Raising a lower bound a few operators at a time: 8 electrons in 8 orbitals of the cation C=C(C)[SH2+] with its H5–C1–C2–S dihedral at 0°

The cation C₃H₇S⁺ (SMILES C=C(C)[SH2+], with its heavy atoms numbered from the left), with its H5–C1–C2–S dihedral at 0°. Bond lengths in Å: C1–C2 1.32; C2–C3 1.48; C2–S 1.85. We keep 8 electrons in 8 localized RHF/6-31G orbitals, and freeze the other 32. Filled in the mean field: 1 = σ(C1–C2), 2 = σ(C2–C3), 3 = σ(C2–S), 4 = π(C1–C2). Empty: 5 = π*(C1–C2), 6 = σ*(C2–S), 7 = σ*(C2–C3), 8 = σ*(C1–C2).

Let a_p and b_p remove an up and a down electron from orbital p, and E_pq = a_p†a_q + b_p†b_q. Then H = Σ h_pq E_pq + ½ Σ (pq|rs) (E_pq E_rs − δ_qr E_ps) is defined by these rounded integrals, with h_pq = h_qp and (pq|rs) = (qp|rs) = (rs|pq). Any others are set to zero. That can drop small repulsion integrals, apart from their mean field, which we add to h. With that and the rounding, this H is only a model of the active space. Energies are in millihartree.
h11 = −4421, h22 = −3981, h33 = −3657, h44 = −3489, h55 = −3180, h66 = −3254, h77 = −2900, h88 = −3055, h12 = −95, h13 = −134, h16 = 2, h17 = 8, h18 = 345, h23 = −137, h26 = −3, h27 = −524, h28 = −11, h36 = −614, h37 = −11, h38 = 9, h45 = 417, h67 = 21, h68 = −25, h78 = 12
(11|11) = 764, (11|22) = 408, (11|33) = 368, (11|44) = 518, (11|55) = 522, (11|66) = 446, (11|77) = 404, (11|88) = 686, (22|22) = 705, (22|33) = 364, (22|44) = 393, (22|55) = 387, (22|66) = 429, (22|77) = 640, (22|88) = 419, (33|33) = 576, (33|44) = 344, (33|55) = 333, (33|66) = 507, (33|77) = 349, (33|88) = 364, (44|44) = 457, (44|55) = 464, (44|66) = 390, (44|77) = 376, (44|88) = 500, (55|55) = 505, (55|66) = 385, (55|77) = 373, (55|88) = 529, (66|66) = 537, (66|77) = 416, (66|88) = 444, (77|77) = 636, (77|88) = 413, (88|88) = 670
(14|14) = 66, (15|15) = 26, (16|16) = 28, (17|17) = 15, (18|18) = 144, (23|23) = 15, (24|24) = 25, (25|25) = 24, (26|26) = 26, (27|27) = 151, (28|28) = 18, (36|36) = 123, (45|45) = 138, (47|47) = 15, (48|48) = 28, (56|56) = 16, (57|57) = 19, (58|58) = 42, (67|67) = 26, (68|68) = 29, (78|78) = 19
(11|16) = −15, (11|17) = −21, (11|26) = −29, (11|27) = 101, (11|28) = −26, (11|36) = 119, (11|37) = −19, (11|38) = −27, (11|67) = −53, (22|16) = −25, (22|17) = 23, (22|18) = −88, (22|27) = 26, (22|28) = 21, (22|36) = 113, (22|37) = 33, (22|38) = 22, (22|45) = −122, (22|68) = 48, (33|13) = 22, (33|16) = 32, (33|17) = −16, (33|18) = −65, (33|23) = 27, (33|26) = 31, (33|27) = 74, (33|28) = 21, (33|45) = −86, (33|67) = 16, (33|78) = 30, (44|18) = −19, (44|27) = 82, (44|36) = 92, (44|45) = −25, (44|67) = −22, (55|27) = 83, (55|36) = 94, (55|38) = −15, (55|67) = −21, (66|13) = 18, (66|16) = 20, (66|18) = −95, (66|23) = 21, (66|26) = 15, (66|27) = 105, (66|28) = 15, (66|36) = 82, (66|45) = −105, (66|78) = 28, (77|16) = −18, (77|17) = 18, (77|18) = −88, (77|28) = 17, (77|36) = 109, (77|37) = 30, (77|38) = 15, (77|45) = −111, (77|68) = 39, (88|17) = −17, (88|26) = −20, (88|27) = 106, (88|28) = −19, (88|36) = 120, (88|38) = −22, (88|67) = −43
(13|16) = 17, (13|68) = −15, (14|24) = 17, (14|25) = −20, (14|57) = −15, (14|58) = 48, (15|48) = 26, (16|17) = −15, (16|68) = −24, (16|78) = 15, (17|68) = 15, (18|27) = −38, (18|36) = −41, (18|45) = 107, (23|26) = 17, (23|27) = 17, (24|25) = −24, (24|47) = 17, (24|57) = −20, (25|47) = −17, (25|57) = 20, (26|28) = 16, (26|67) = 24, (27|36) = 44, (27|45) = −42, (28|78) = 16, (36|45) = −42, (38|68) = 16, (47|57) = −16

E₀ is the lowest energy of this finite-basis H for 8 electrons with total spin 0. ⟨H⟩ is linear in the moments γ_pq = ⟨E_pq⟩ and Γ(pq|rs) = ⟨E_pq E_rs⟩ − δ_qr γ_ps, the spin-free one- and two-electron reduced density matrices (RDMs). As H is real, we can take the state to be real, with γ_pq = γ_qp and Γ(pq|rs) = Γ(rs|pq) = Γ(qp|sr). Minimizing ⟨H⟩ over all values of the moments that meet a chosen set of necessary conditions is a semidefinite program, and gives a lower bound (the variational 2-RDM method, or bootstrap).

Our operators are the excitations E_pq, the triplet excitations M_pq = √6 b_p†a_q, the singlet pairs S_pq = b_q a_p + b_p a_q, the triplet pairs T_pq = √6 a_q a_p, the hole pairs S† and T†, and c_p = √2 a_p and c†. The square roots only clear fractions. Averaging a state over all directions of its spin leaves γ and Γ unchanged, so we always do so, for trial states too. Then γ and Γ determine the averages of our operators' products. Normal ordering gives
⟨E_pq†E_rs⟩ = δ_pr γ_qs + Γ(qp|rs)
⟨M_pq†M_rs⟩ = 3δ_pr γ_qs − Γ(qp|rs) − 2Γ(qs|rp)
⟨S_pq†S_rs⟩ = Γ(pr|qs) + Γ(ps|qr)
For holes, add 2δ_pq w_rs + 2δ_rs w_pq − δ_ps w_rq − δ_rq w_ps to each Γ(pq|rs), where w = δ − γ.

The N-representability conditions that we impose are:
- Sum rules, two for the number of electrons and one for the total spin: Σ γ_pp = 8, Σ_r Γ(pq|rr) = 7γ_pq and Σ_r Γ(pr|rq) = −2γ_pq.
- Box bounds: 0 ≤ γ_pp ≤ 2, 0 ≤ Γ(pp|qq) ≤ 4, and any other γ is within ±1 and Γ within ±2.
- ⟨A†A⟩ ≥ 0 for each single operator A above.
- The square O†O has ⟨O†O⟩ ≥ 0 for every real combination O of the operators in a chosen basis, so that their moment matrix ⟨A†B⟩ is positive semidefinite. It has a block for each type of operator, and the constant 1 counts as type E. Complete blocks give the P (S, T), Q (S†, T†) and G (E, M) conditions.

This H is small enough to diagonalize, so we do that first. To make a trial state, we take the main kets of the exact lowest state, and optimize and round their amplitudes. This trial state, which we don't normalize, gives an upper bound. In its kets, pq creates the singlet pair a_p†b_q† + a_q†b_p†, and pp creates a_p†b_p†.
ψ = 200|11 22 33 44⟩ − 34|11 22 33 55⟩ − 16|11 22 44 66⟩ − 14|11 33 44 77⟩ − 10|22 33 44 88⟩ − 5|18 22 33 45⟩ + 4|11 22 36 45⟩ − 4|11 24 33 57⟩ + 4|14 22 33 58⟩ − 3|11 22 33 88⟩ + 3|11 22 55 66⟩ − 3|11 27 36 44⟩ + 3|11 33 55 77⟩ + 3|18 22 36 44⟩ + 3|22 33 55 88⟩ + 2|11 22 33 45⟩ + 2|11 22 36 44⟩ − 2|11 33 44 55⟩ − 2|11 33 44 66⟩ + 2|18 27 33 44⟩ − 2|22 33 44 55⟩ − 2|22 33 44 66⟩ − |11 33 44 68⟩ + |11 44 66 77⟩ − |18 22 36 55⟩ + |18 22 45 66⟩ + |22 33 44 67⟩
Its energy is U ≈ −19306.993, and its correlation energy, counted from its first ket, is 81. The orbitals hold 1.99, 1.99, 1.98, 1.93, 0.07, 0.02, 0.01 and 0.01 electrons. By the gap we mean U minus the lower bound, and by a gain or loss a rise or fall of the lower bound. We also solve with complete blocks beforehand, and use that bound and E₀ to judge our progress and decide when to stop.

We start with the operators that come nearest to annihilating ψ, those whose ⟨A†A⟩ in ψ is under 0.3 times its average over all states with this number and spin:
Block E: all but the constant, E11, E22, E33, E44, E51, E52, E53, E54, E61, E62, E63, E64, E71, E72, E73, E74, E81, E82, E83 and E84
Block M: all but M51, M52, M53, M54, M61, M62, M63, M64, M71, M72, M73, M74, M81, M82, M83 and M84
Block S: all but S11, S12, S13, S14, S22, S23, S24, S33, S34 and S44
Block S†: all but S55†, S56†, S57†, S58†, S66†, S67†, S68†, S77†, S78† and S88†
Block T: all but T12, T13, T14, T23, T24 and T34
Block T†: all but T56†, T57†, T58†, T67†, T68† and T78†
Block c: c5, c6, c7, c8
Block c†: c1†, c2†, c3†, c4†
The bound is then −22262.

At each step we look for single operators or small groups that would rule out the current minimizer, and shortlist them, mainly by cheap estimates that use ψ. We try each candidate by solving again, and keep the one that raises the bound most per operator. Those that we show or work through are picked afterwards: the winner, and a sample that favours large gains and violations. Choices are made before rounding, and ties or very near ties are broken arbitrarily. Gains, losses and computed bounds follow from the rounded gaps, so a very small gain or loss shows as zero. Moments, matrix entries, weights and other diagnostics are each rounded from unrounded values, so they can disagree in the last digits, or show as zero when small. Numbers are computed in floating point unless they are called proved. Proved bounds are rounded outwards, and the windows between them come from the printed numbers, as do percentages. By the minimizer we mean the optimal moments, taken near their analytic centre if they aren't unique.

The dual solution is a certificate: it writes ⟨H⟩ as the bound plus nonnegative terms, such as weighted squares. A term's slack is its value in ψ, so the slacks add up to the gap and show where the bound, or ψ, falls short. In a tight certificate, an operator's square can therefore have a large weight only if the operator nearly annihilates ψ. A certificate's split into squares isn't unique, so squares that we quote in different places can come from different splits. In tables, O combines the new operators, and perhaps some already in the basis, so that its square has a negative average at the minimizer.

Step 1. The gap is 2955. We try 29 candidates, and show 8.
Slack in each block or other part of the certificate, leaving out any that rounds to zero: box bounds 2883, single operators 14, E 25, M 9, S 6, S† 10, T 3, T† 5.
Terms with most slack, taking at most one from each block: 214(2 + Γ(18|45)) has 399; 151(2 + Γ(27|27)) has 281; 144(2 + Γ(18|18)) has 274.
The off-diagonal moments that lower the minimizer's energy most, relative to ψ, are γ27 = 1 (0.00 in ψ; coefficient −1048 in ⟨H⟩, counting every term with this moment), γ18 = −1 (0.00 in ψ; coefficient 690 in ⟨H⟩) and Γ(18|45) = −2 (−0.14 in ψ; coefficient 214 in ⟨H⟩).
add | O | ⟨O†O⟩ | in ψ | gain
E54 | E36 − E45 − E54 | −6.0 | 1.3 | 970
E81 | E36 − E45 − E81 | −6.0 | 1.7 | 933
M54 | M18 − M27 − M54 | −18 | 5.4 | 498
M61 | M16 − M17 − M61 | −18 | 5.7 | 199
M62 | M26 + M28 − M62 | −18 | 5.7 | 200
M71 | M16 − M17 + M71 | −18 | 5.9 | 168
S58† | S14† + 0.8 S58† | −5.1 | 1.0 | 209
S88† | S11† + S22† + S88† | −12 | 3.6 | 368
We keep E54, which moves an electron from π(C1–C2) to π*(C1–C2). The new certificate has E54 in the square of E18 + 0.64 E45 − 0.39 E27 + 0.33 E54 + …, with weight 327, and its cross terms with E54 supply all of the coefficient 214 of Γ(18|45) in ⟨H⟩.

Step 2. The gap is 1985. We try 30 candidates, and show 14.
Slack by part: box bounds 1924, E 33, M 12, S 7, S† 5, T 2, T† 2.
Terms with most slack: 151(2 + Γ(27|27)) has 281; 144(2 + Γ(18|18)) has 274.
(a) The minimizer has Γ(18|18) = −2 (−0.10 in ψ; coefficient 144 in ⟨H⟩), γ11 = 1.98, γ88 = 0.02, Γ(11|11) = 1.97 and Γ(88|88) = 0.00. For O = S11† + 0.6 S88†,
⟨O†O⟩ = [4 − 4γ11 + 2Γ(11|11)] + 0.36[4 − 4γ88 + 2Γ(88|88)] + 2.4Γ(18|18) = 0.02 + 1.41 − 4.80 = −3.37, against 1.2 in ψ.
Adding S88† would constrain Γ(18|18), Γ(48|48) and Γ(28|28), whose box-bound terms have slack 274 + 55 + 36 = 365. It gains 355.
(b) The minimizer has Γ(17|17) = −2 (0.00 in ψ; coefficient 15 in ⟨H⟩) and Γ(16|17) = 2 (0.01 in ψ; coefficient −30 in ⟨H⟩). For A = M16, B = M17 and C = M71,
⟨A†A⟩ = 3γ66 − 2Γ(11|66) − Γ(16|61) = 0.01
⟨A†B⟩ = 3γ67 − 2Γ(11|67) − Γ(16|71) = −0.01, ⟨B†B⟩ = 3γ77 − 2Γ(11|77) − Γ(17|71) = 0.00
⟨A†C⟩ = −3Γ(16|17) = −6, ⟨B†C⟩ = −3Γ(17|17) = 6, ⟨C†C⟩ = 3γ11 − 2Γ(11|77) − Γ(17|71) = 5.93
So O = A − B + C has ⟨O†O⟩ = −18, against 5.9 in ψ.
Adding M71 would constrain Γ(18|27), Γ(16|17), Γ(17|17) and Γ(17|22), whose box-bound terms have slack 149 + 60 + 30 + 2 = 241. It gains 157.
(c) The minimizer has Γ(27|36) = −2 (−0.06 in ψ; coefficient 88 in ⟨H⟩), Γ(27|27) = −2 (−0.14 in ψ; coefficient 151 in ⟨H⟩), γ22 = 1.99, γ66 = 0.01, γ77 = 0.01, Γ(27|63) = 0.01, Γ(27|72) = 0.00 and Γ(36|63) = 0.00. For O = E27 + E36 + E72,
⟨O†O⟩ = [γ77 + Γ(27|72)] + [γ66 + Γ(36|63)] + [γ22 + Γ(27|72)] + 2Γ(27|63) + 2Γ(27|27) + 2Γ(27|36) = 0.01 + 0.01 + 1.99 + 0.02 − 4.00 − 4.00 = −5.97, against 1.7 in ψ.
Adding E72 would constrain Γ(27|27), Γ(27|36), Γ(18|27) and γ27, whose box-bound terms have slack 281 + 171 + 149 + 2 = 603. It gains 593.
Gains from other candidates: E61 → 119; E62 → 115; E63 → 556; E81 → 590; E84 → 157; M61 → 186; M62 → 185; M72 → 330; M84 → 154; S22 → 472; S66†, S77† and S88† → 1014.
We keep E72, which moves an electron from σ(C2–C3) to σ*(C2–C3).

Step 3. The gap is 1392. We try 29 candidates, and show 10.
(a) The minimizer has Γ(16|17) = 2 (0.01 in ψ; coefficient −30 in ⟨H⟩) and Γ(16|16) = −2 (−0.02 in ψ; coefficient 28 in ⟨H⟩). For A = M16, B = M17 and C = M61,
⟨A†A⟩ = 3γ66 − 2Γ(11|66) − Γ(16|61) = 0.03
⟨A†B⟩ = 3γ67 − 2Γ(11|67) − Γ(16|71) = −0.02, ⟨B†B⟩ = 3γ77 − 2Γ(11|77) − Γ(17|71) = 0.03
⟨A†C⟩ = −3Γ(16|16) = 6, ⟨B†C⟩ = −3Γ(16|17) = −6, ⟨C†C⟩ = 3γ11 − 2Γ(11|66) − Γ(16|61) = 5.83
So O = A − B − C has ⟨O†O⟩ = −18, against 5.7 in ψ.
Adding M61 would constrain Γ(18|36), Γ(16|17), Γ(16|16) and Γ(16|33), whose box-bound terms have slack 159 + 60 + 55 + 2 = 276. It gains 174.
(b) The minimizer has Γ(17|17) = −2 (0.00 in ψ; coefficient 15 in ⟨H⟩), Γ(18|18) = −2 (−0.10 in ψ; coefficient 144 in ⟨H⟩), Γ(11|11) = 1.94, Γ(77|77) = 0.00, Γ(78|78) = 0.00 and Γ(88|88) = 0.00. For O = S11 + S77 + S88,
⟨O†O⟩ = 2Γ(11|11) + 2Γ(77|77) + 2Γ(88|88) + 4Γ(17|17) + 4Γ(18|18) + 4Γ(78|78) = 3.88 + 0.00 + 0.00 − 8.00 − 8.00 + 0.00 = −12.12, against 3.6 in ψ.
Adding S11 would constrain Γ(18|18), Γ(16|17), Γ(16|16), Γ(15|15) and Γ(17|17), whose box-bound terms have slack 274 + 60 + 55 + 51 + 30 = 470. It gains 448.
Gains from other candidates: E62 → 109; E63 → 389; E81 → 440; M54 → 170; M71 → 89; S55†, S66† and S88† → 782; S66† → 323; S88† → 351.
We keep S11, which takes a singlet pair from σ(C1–C2).

Step 4. The gap is 944. We try 25 candidates, and show 9.
Slack by part: box bounds 843, E 57, M 11, S 22, S† 7, T 1, T† 3.
Off the diagonal, the energy is lowered most by Γ(36|36) = −2 (−0.16 in ψ; coefficient 123 in ⟨H⟩), Γ(18|36) = 2 (0.06 in ψ; coefficient −82 in ⟨H⟩) and Γ(11|38) = 2 (0.00 in ψ; coefficient −54 in ⟨H⟩).
The minimizer has Γ(25|47) = 2 (0.04 in ψ; coefficient −34 in ⟨H⟩), γ44 = 1.91, γ55 = 0.09, Γ(25|52) = −0.06 and Γ(47|74) = −0.02. For O = E25 − 0.6 E74,
⟨O†O⟩ = [γ55 + Γ(25|52)] + 0.36[γ44 + Γ(47|74)] − 1.2Γ(25|47) = 0.03 + 0.68 − 2.40 = −1.69, against 0.65 in ψ.
Adding E74 would constrain Γ(25|47) and Γ(47|47), whose box-bound terms have slack 67 + 30 = 97. It gains 89.
Other candidates:
add | O | ⟨O†O⟩ | in ψ | gain
E51 | E48 + 0.6 E51 | −1.7 | 0.71 | 94
E63 | E36 + 0.6 E63 | −1.6 | 0.55 | 383
E81 | E36 − 0.6 E81 | −1.6 | 0.66 | 184
M54 | M18 − 0.6 M54 | −3.1 | 2.0 | 165
M82 | M28 − 0.6 M82 | −5.1 | 2.1 | 95
S14 | S58 + 0.7 S14 | −2.4 | 0.78 | 110
S22 | S22 + S66 + S68 | −12 | 3.9 | 204
S66† | S33† + 0.6 S66† | −3.4 | 1.1 | 265
We keep E63, which moves an electron from σ(C2–S) to σ*(C2–S). The new certificate has E63 in the square of E36 − 0.67 E18 + 0.39 E27 + 0.28 E63 + …, with weight 219, and its cross terms with E63 supply all of the coefficient 123 of Γ(36|36) in ⟨H⟩.

Step 5. The gap is 561. We try 28 candidates, and show 10.
Slack by part: box bounds 455, E 58, M 10, S 26, S† 7, T 2, T† 3.
Terms with most slack: 52(2 + Γ(15|48)) has 105; 34(2 − Γ(25|47)) has 67.
Off the diagonal, the energy is lowered most by Γ(22|45) = 0.53 (0.03 in ψ; coefficient −244 in ⟨H⟩), Γ(15|48) = −2 (0.01 in ψ; coefficient 52 in ⟨H⟩), Γ(33|45) = 0.48 (0.03 in ψ; coefficient −172 in ⟨H⟩) and Γ(25|47) = 2 (0.04 in ψ; coefficient −34 in ⟨H⟩).
The minimizer has Γ(48|48) = −2 (−0.03 in ψ; coefficient 28 in ⟨H⟩), γ44 = 1.89, γ88 = 0.07, Γ(44|88) = 0.07 and Γ(48|84) = −0.05. For O = M48 − 0.6 M84,
⟨O†O⟩ = [3γ88 − 2Γ(44|88) − Γ(48|84)] + 0.36[3γ44 − 2Γ(44|88) − Γ(48|84)] + 3.6Γ(48|48) = 0.12 + 2.01 − 7.20 = −5.07, against 2.0 in ψ.
Adding M84 would constrain Γ(15|48) and Γ(48|48), whose box-bound terms have slack 105 + 55 = 160. It gains 142.
Other candidates:
add | O | ⟨O†O⟩ | in ψ | gain
E82 | E28 + 0.6 E82 | −1.7 | 0.71 | 88
E84 | E48 + 0.6 E84 | −1.7 | 0.66 | 150
M54 | M18 − 0.6 M54 | −3.1 | 2.0 | 166
M82 | M28 − 0.6 M82 | −5.1 | 2.1 | 91
S22 | S22 + S66 + S68 | −12 | 3.9 | 205
S55† | S22† + 0.6 S55† | −3.5 | 1.4 | 61
S57† | S24† − 0.6 S57† | −1.7 | 0.60 | 57
S58† | S14† + 0.7 S58† | −2.4 | 0.78 | 108
S88† | S22† + 0.6 S88† | −3.4 | 1.4 | 97
We keep S22, which takes a singlet pair from σ(C2–C3).

Step 6. The gap is 356. We try 25 candidates, and show 12.
Slack by part: box bounds 256, E 44, M 11, S 34, S† 7, T 1, T† 3.
Terms with most slack: 52(2 + Γ(15|48)) has 105; 34(2 − Γ(25|47)) has 67; 28(2 + Γ(48|48)) has 55.
(a) The minimizer has Γ(15|48) = −2 (0.01 in ψ; coefficient 52 in ⟨H⟩), γ44 = 1.90, γ88 = 0.06, Γ(11|88) = 0.01, Γ(18|45) = −0.34, Γ(18|81) = 0.01, Γ(44|55) = 0.05 and Γ(45|54) = 0.04. For O = M18 − 0.6 M54,
⟨O†O⟩ = [3γ88 − 2Γ(11|88) − Γ(18|81)] + 0.36[3γ44 − 2Γ(44|55) − Γ(45|54)] + 1.2[2Γ(15|48) + Γ(18|45)] = 0.15 + 2.00 − 5.21 = −3.06, against 2.0 in ψ.
Adding M54 would constrain Γ(15|48) and Γ(25|47), whose box-bound terms have slack 105 + 67 = 172. It gains 165.
(b) The minimizer has Γ(48|48) = −2 (−0.03 in ψ; coefficient 28 in ⟨H⟩), Γ(44|88) = 0.07 and Γ(48|84) = −0.05. For O = M48 − 0.6 M84,
⟨O†O⟩ = [3γ88 − 2Γ(44|88) − Γ(48|84)] + 0.36[3γ44 − 2Γ(44|88) − Γ(48|84)] + 3.6Γ(48|48) = 0.09 + 2.02 − 7.20 = −5.09, against 2.0 in ψ.
Adding M84 would constrain Γ(15|48) and Γ(48|48), whose box-bound terms have slack 105 + 55 = 160. It gains 140.
Gains from other candidates: E81 → 30; E84 → 149; M52 → 40; M74 → 69; M81 → 93; S14 → 109; S44 → 93; S57† → 58; S58† → 106; T14 → 48.
We keep M54, which moves an electron from π(C1–C2) to π*(C1–C2) and flips its spin.

Step 7. The gap is 190.9. We try 29 candidates, and show 9.
(a) The minimizer has Γ(15|48) = −0.24 (0.01 in ψ; coefficient 52 in ⟨H⟩) and Γ(11|44) = 3.71 (3.85 in ψ). For A = S14† and B = S58†,
⟨A†A⟩ = 2 − γ11 − γ44 + Γ(11|44) + Γ(14|41) = 0.05
⟨A†B⟩ = Γ(15|48) + Γ(18|45) = −0.59, ⟨B†B⟩ = 2 − γ55 − γ88 + Γ(55|88) + Γ(58|85) = 1.83
So O = A + 0.3B has ⟨O†O⟩ = −0.14, against 0.11 in ψ.
Adding S58† gains 6.4.
(b) The minimizer has Γ(48|48) = −2 (−0.03 in ψ; coefficient 28 in ⟨H⟩), γ44 = 1.91, γ88 = 0.08, Γ(44|44) = 1.85 and Γ(88|88) = 0.07. For O = S44† + 0.6 S88†,
⟨O†O⟩ = [4 − 4γ44 + 2Γ(44|44)] + 0.36[4 − 4γ88 + 2Γ(88|88)] + 2.4Γ(48|48) = 0.06 + 1.38 − 4.80 = −3.36, against 1.5 in ψ.
Adding S88† would constrain Γ(48|48), whose box-bound term has slack 55. It gains 63.4.
(c) The minimizer has Γ(47|47) = −2 (0.00 in ψ; coefficient 15 in ⟨H⟩) and Γ(77|77) = 0.06. For O = S77 + 0.6 S44,
⟨O†O⟩ = 2Γ(77|77) + 0.72Γ(44|44) + 2.4Γ(47|47) = 0.12 + 1.33 − 4.80 = −3.35, against 1.4 in ψ.
Adding S44 would constrain Γ(48|48) and Γ(47|47), whose box-bound terms have slack 55 + 30 = 85. It gains 86.9.
Gains from other candidates: E11 and E22 → 22.1; E74 → 30.6; E84 → 53.7; M51 → 2.1; M74 → 29.1; M84 → 54.3.
We keep S44, which takes a singlet pair from π(C1–C2). To see why S55 and S44 go together, note that S55|11 22 33 55⟩ = S44|11 22 33 44⟩. These kets have amplitudes −34 and 200 in ψ, so they cancel in S55 + 0.17 S44. Its square averages to 0.0013 in ψ, against 0.11 for S55 alone. The new certificate has S44 in the square of S88 + 0.63 S55 + 0.54 S77 + 0.13 S44 + …, with weight 52, and its cross terms with S44 supply all of the coefficient 28 of Γ(48|48) in ⟨H⟩.

If a square averages to −v at the minimizer, forcing it up to zero should raise the bound by about kv²/2, where k is its stiffness. A new operator often gains more than that, since it allows other squares too. One extra solve gives the stiffness of every square: 1/k = gᵀ(∇²Φ)⁻¹g, where g is the gradient of that average with respect to the independent moments, and Φ = −μ Σ log det is the interior-point solver's barrier, summed over the blocks and scalar inequalities, at the central path's point with μ = gap/200. These estimates can be a poor guide, so we leave them out at steps where box bounds account for much of the gap, and out of a step's table, or its set of worked examples, if that has an estimate far above the gap.

Step 8. The gap is 104.0. We try 29 candidates, and show 12.
Slack by part: E 38, M 18, S 36, S† 9, T 1, T† 2.
Terms with most slack: the square of S88 + 0.43 S77 + 0.3 S66 + 0.26 S55 + … with weight 117 has 23; the square of E18 − 0.57 E36 + 0.36 E45 − 0.31 E27 + … with weight 301 has 22; the square of M18 − 0.71 M27 + 0.63 M45 + 0.43 M88 + … with weight 37 has 10.
(a) The minimizer has Γ(18|18) = −0.37 (−0.10 in ψ; coefficient 144 in ⟨H⟩) and Γ(15|48) = −0.26 (0.01 in ψ; coefficient 52 in ⟨H⟩). For A = M18, B = M81 and C = M54,
⟨A†A⟩ = 3γ88 − 2Γ(11|88) − Γ(18|81) = 0.22
⟨A†B⟩ = −3Γ(18|18) = 1.12, ⟨B†B⟩ = 3γ11 − 2Γ(11|88) − Γ(18|81) = 5.74
⟨A†C⟩ = −2Γ(15|48) − Γ(18|45) = 0.89, ⟨B†C⟩ = −2Γ(14|58) − Γ(18|54) = 0.08, ⟨C†C⟩ = 3γ44 − 2Γ(44|55) − Γ(45|54) = 5.71
So O = A − 0.2B − 0.1C has ⟨O†O⟩ = −0.12, against 0.17 in ψ.
Adding M81 would give the enlarged matrix the lowest eigenvalue −0.30, whose eigenvector's square has stiffness 12, which suggests a gain of 0.5. It gains 10.8.
(b) The minimizer has Γ(18|45) = −0.36 (−0.14 in ψ; coefficient 214 in ⟨H⟩) and Γ(18|18) = −0.37 (−0.10 in ψ; coefficient 144 in ⟨H⟩). For A = E18, B = E45, C = E54 and D = E81,
⟨A†A⟩ = γ88 + Γ(18|81) = 0.08
⟨A†B⟩ = Γ(18|54) = 0.052, ⟨B†B⟩ = γ55 + Γ(45|54) = 0.08
⟨A†C⟩ = Γ(18|45) = −0.36, ⟨B†C⟩ = Γ(45|45) = −0.28, ⟨C†C⟩ = γ44 + Γ(45|54) = 1.91
⟨A†D⟩ = Γ(18|18) = −0.37, ⟨B†D⟩ = Γ(18|45) = −0.36, ⟨C†D⟩ = Γ(18|54) = 0.05, ⟨D†D⟩ = γ11 + Γ(18|81) = 1.92
So O = A + 0.8B + 0.3C + 0.3D has ⟨O†O⟩ = −0.18, against 0.11 in ψ.
Adding E81 would give eigenvalue −0.12 and stiffness 720, so we expect 5.2. It gains 33.6.
Gains from other candidates: E11, E33 and E81 → 45.9; E84 → 1.2; M63 → 3.3; M84 → 2.5; S14 → 13.8; S33 → 8.3; S55† → 3.1; S66† → 11.8; S68† → 1.6; S88† → 10.5.
We keep E81, which moves an electron from σ(C1–C2) to σ*(C1–C2).

Step 9. The gap is 70.4. We try 30 candidates, and show 10.
(a) The minimizer has Γ(11|77) = 0.10 (0.02 in ψ) and Γ(22|22) = 1.89 (1.98 in ψ). For A = E11, B = E22, C = E77 and D = E88,
⟨A†A⟩ = γ11 + Γ(11|11) = 3.85
⟨A†B⟩ = Γ(11|22) = 3.841, ⟨B†B⟩ = γ22 + Γ(22|22) = 3.83
⟨A†C⟩ = Γ(11|77) = 0.10, ⟨B†C⟩ = Γ(22|77) = 0.00, ⟨C†C⟩ = γ77 + Γ(77|77) = 0.11
⟨A†D⟩ = Γ(11|88) = 0.00, ⟨B†D⟩ = Γ(22|88) = 0.08, ⟨C†D⟩ = Γ(77|88) = 0.05, ⟨D†D⟩ = γ88 + Γ(88|88) = 0.08
So O = A − B − 0.7C + 0.7D has ⟨O†O⟩ = −0.21, against 0.006 in ψ.
Adding E11 and E22 would give eigenvalue −0.11 and stiffness 950, so we expect 5.7. They gain 17.4, and separately they gain 0.4 and 0.6.
(b) The minimizer has Γ(36|36) = −0.40 (−0.16 in ψ; coefficient 123 in ⟨H⟩), γ33 = 1.93, γ66 = 0.068, Γ(33|66) = 0.026 and Γ(36|63) = 0.02. For O = M36 − 0.2 M63,
⟨O†O⟩ = [3γ66 − 2Γ(33|66) − Γ(36|63)] + 0.04[3γ33 − 2Γ(33|66) − Γ(36|63)] + 1.2Γ(36|36) = 0.132 + 0.229 − 0.480 = −0.119, against 0.086 in ψ.
Adding M63 would give eigenvalue −0.18 and stiffness 15, so we expect 0.2. It gains 3.0.
(c) The minimizer has Γ(33|33) = 1.868 (1.98 in ψ), γ33 = 1.929 and Γ(66|66) = 0.02. For O = S33† + 0.2 S66†,
⟨O†O⟩ = [4 − 4γ33 + 2Γ(33|33)] + 0.04[4 − 4γ66 + 2Γ(66|66)] + 0.8Γ(36|36) = 0.020 + 0.151 − 0.320 = −0.149, against 0.057 in ψ.
Adding S66† would give eigenvalue −0.20 and stiffness 300, so we expect 6.0. It gains 10.9.
Gains from other candidates: E51 → 1.9; M52 → 1.3; M63, M72 and M81 → 13.2; M84 → 0.8; S14 → 6.4; S24 → 2.3; S88† → 3.0.
We keep S66†, which puts a singlet pair into σ*(C2–S). Note that S33†|11 22 44 66⟩ = S66†|11 22 33 44⟩. These kets have amplitudes −16 and 200 in ψ, so they cancel in S33† + 0.08 S66†. Its square averages to 0.00025 in ψ, against 0.026 for S33† alone. The new certificate has S66† in the square of S33† + 0.29 S11† + 0.26 S22† + 0.15 S66† + …, with weight 93, and its cross terms with S66† supply 56 of the coefficient 123 of Γ(36|36) in ⟨H⟩.

Step 10. The gap is 59.5. We try 29 candidates, and show 13.
Slack by part: E 18, M 15, S 16, S† 8, T 1, T† 2.
Terms with most slack: the square of S77 + 0.45 S88 + 0.44 S55 + 0.32 S68 + … with weight 84 has 10; the square of M18 − 0.72 M27 + 0.52 M45 − 0.28 M54 + … with weight 43 has 9.
(a) The minimizer has Γ(22|22) = 1.898 (1.98 in ψ), Γ(27|27) = −0.29 (−0.14 in ψ; coefficient 151 in ⟨H⟩), γ22 = 1.947, γ77 = 0.05 and Γ(77|77) = 0.05. For O = S22† + 0.1 S77†,
⟨O†O⟩ = [4 − 4γ22 + 2Γ(22|22)] + 0.01[4 − 4γ77 + 2Γ(77|77)] + 0.4Γ(27|27) = 0.008 + 0.039 − 0.116 = −0.069, against 0.0049 in ψ.
Adding S77† would give eigenvalue −0.089 and stiffness 830, so we expect 3.3. It gains 6.3.
(b) The minimizer has Γ(11|77) = 0.09 (0.02 in ψ) and Γ(22|22) = 1.90 (1.98 in ψ). For A = E11, B = E22, C = E77 and D = E88,
⟨A†A⟩ = γ11 + Γ(11|11) = 3.86
⟨A†B⟩ = Γ(11|22) = 3.853, ⟨B†B⟩ = γ22 + Γ(22|22) = 3.84
⟨A†C⟩ = Γ(11|77) = 0.094, ⟨B†C⟩ = Γ(22|77) = 0.002, ⟨C†C⟩ = γ77 + Γ(77|77) = 0.10
⟨A†D⟩ = Γ(11|88) = 0.007, ⟨B†D⟩ = Γ(22|88) = 0.075, ⟨C†D⟩ = Γ(77|88) = 0.04, ⟨D†D⟩ = γ88 + Γ(88|88) = 0.08
So O = A − B − 0.8C + 0.7D has ⟨O†O⟩ = −0.19, against 0.005 in ψ.
Adding E11 and E22 would give eigenvalue −0.10 and stiffness 1100, so we expect 5.5. They gain 16.4, and separately they gain 0.7 and 1.1.
(c) The minimizer has Γ(36|36) = −0.27 (−0.16 in ψ; coefficient 123 in ⟨H⟩), Γ(33|33) = 1.93 and Γ(66|66) = 0.013. For O = S66 + 0.1 S33,
⟨O†O⟩ = 2Γ(66|66) + 0.02Γ(33|33) + 0.4Γ(36|36) = 0.026 + 0.039 − 0.108 = −0.043, against 0.0026 in ψ.
Adding S33 would give eigenvalue −0.074 and stiffness 98, so we expect 0.3. It gains 3.0.
Gains from other candidates: E11 → 0.7; E11, E22 and E44 → 22.1; E22 and E44 → 12.2; E33 → 1.3; M64 → 0.5; M72 → 3.4; M81 → 3.4; M84 → 1.0; S14 → 5.4; S55† → 4.0.
We keep E11 and E22. The sum E22 + E77 counts the electrons in σ(C2–C3) and σ*(C2–C3) together, and that number fluctuates much less than its parts: its variance is 0.0010 in ψ, against 0.023 for E22 alone. The new certificate has E22 in the square of E22 − 0.98 E11 + 0.81 E77 − 0.77 E88 + …, with weight 74.

Step 11. The gap is 43.1. We try 27 candidates, and show 6.
Off the diagonal, the energy is lowered most by γ36 = 0.041 (0.018 in ψ; coefficient −1228 in ⟨H⟩), Γ(33|45) = 0.13 (0.03 in ψ; coefficient −172 in ⟨H⟩), Γ(18|45) = −0.21 (−0.14 in ψ; coefficient 214 in ⟨H⟩) and Γ(27|27) = −0.24 (−0.14 in ψ; coefficient 151 in ⟨H⟩).
add | lowest eigenvector of the enlarged matrix | eigenvalue −v | eigenvector's square in ψ | k | kv²/2 | gain
E33 | 0.5 E33 − 0.4 E45 + 0.4 E66 − 0.3 E11 + … | −0.063 | 0.0037 | 1100 | 2.2 | 7.7
E44 | 0.6 E44 − 0.4 E22 + 0.4 E55 − 0.3 E77 + … | −0.064 | 0.0067 | 980 | 2.0 | 5.7
M72 | 0.8 M27 − 0.5 M45 + 0.2 M54 − 0.2 M72 + … | −0.13 | 0.073 | 11 | 0.1 | 3.3
M84 | 0.8 M15 − 0.3 M46 − 0.2 M47 − 0.09 M84 + … | −0.031 | 0.024 | 430 | 0.2 | 0.5
S24 | S57 − 0.2 S24 + 0.09 S15 − 0.07 S56 + … | −0.037 | 0.027 | 1000 | 0.7 | 1.1
S55† | 0.7 S44† + 0.5 S11† + 0.4 S22† + 0.2 S55† + … | −0.13 | 0.021 | 57 | 0.5 | 4.1
We keep E33, which counts the electrons in σ(C2–S). The sum E33 + E66 counts the electrons in σ(C2–S) and σ*(C2–S) together, and that number fluctuates much less than its parts: its variance is 0.00085 in ψ, against 0.029 for E33 alone. The new certificate has E33 in the square of E66 + 0.99 E33 − 0.71 E11 − 0.69 E88 + …, with weight 74.

Steps 12 to 17, showing only what we keep:
step | gap | add | O | ⟨O†O⟩ | in ψ | gain
12 | 35.4 | M72 | M27 − 0.6 M45 + 0.2 M54 − 0.2 M72 | −0.15 | 0.12 | 4.0
13 | 31.4 | M81 | M18 + 0.6 M45 − 0.2 M54 − 0.1 M81 | −0.078 | 0.046 | 4.3
14 | 27.12 | S55† | S44† + 0.8 S11† + 0.2 S55† | −0.14 | 0.014 | 3.25
15 | 23.87 | 1 | E22 + E77 − 2 | −0.012 | 0.0010 | 2.09
16 | 21.78 | S33 | S66 + 0.1 S33 − 0.1 S44 + 0.06 S11 | −0.025 | 0.051 | 1.70
17 | 20.08 | S68†, S77† | S22† + 0.1 S68† + 0.1 S77† + 0.05 S55† | −0.030 | 0.027 | 2.14

With 19 operators added, the bound is −19324.93 and the gap is 17.94. We stop here to keep the program small.

To judge what completing one block would gain, we can add up kv²/2 over the negative eigenvectors that it would have at the last minimizer:
block | lowest eigenvalue | Σ kv²/2 | gain
E | −0.025 | 0.61 | 3.35
M | −0.039 | 0.45 | 1.84
S | −0.016 | 0.26 | 0.87
S† | −0.042 | 0.22 | 3.77
T | −0.0030 | 0.03 | 0.16
T† | −0.0026 | <0.01 | 0.13
Completing every block, which gives all of P, Q and G, would leave a gap of 11.92. Adding the T1 and T2 conditions as well, ⟨O†O + OO†⟩ ≥ 0 for every cubic O, would leave 2.693.

The sum-of-squares certificate for the conditions that we chose, rounded to rational numbers and verified in exact arithmetic, proves E₀ ≥ −19324.94. These are some of its main squares:
weight | operator | slack
522 | E18 + 0.26 E45 + 0.14 E54 + 0.36 + … | 1.1
290 | E36 + 0.23 E27 − 0.2 E33 + 0.17 + … | 0.7
187 | E77 + 0.97 E22 − 0.34 E45 − 1.83 + … | 0.5
92 | E45 − 0.49 E66 − 0.39 E33 + 0.84 + … | 0.4
90 | M27 − 0.16 M45 − 0.12 M18 − 0.1 M55 + … | 1.0
86 | M18 + 0.4 M45 − 0.11 M54 + 0.11 M66 + … | 0.5
Note that E18|18 22 33 45⟩ = 2 E54|11 22 33 44⟩ and E18|14 22 33 58⟩ = −E54|11 22 33 44⟩. In ψ, |18 22 33 45⟩, |14 22 33 58⟩ and |11 22 33 44⟩ have amplitudes −5, 4 and 200, so they cancel in E18 + 0.07 E54. Its square averages to 0.0076 in ψ, against 0.017 for E18 alone.

With the trial state, we have proved −19324.94 ≤ E₀ ≤ −19306.99, a window of 17.95, or 22% of ψ's correlation energy. Our earlier diagonalization gave E₀ ≈ −19309.48, so the lower bound is off by 15.46 and the upper by 2.49.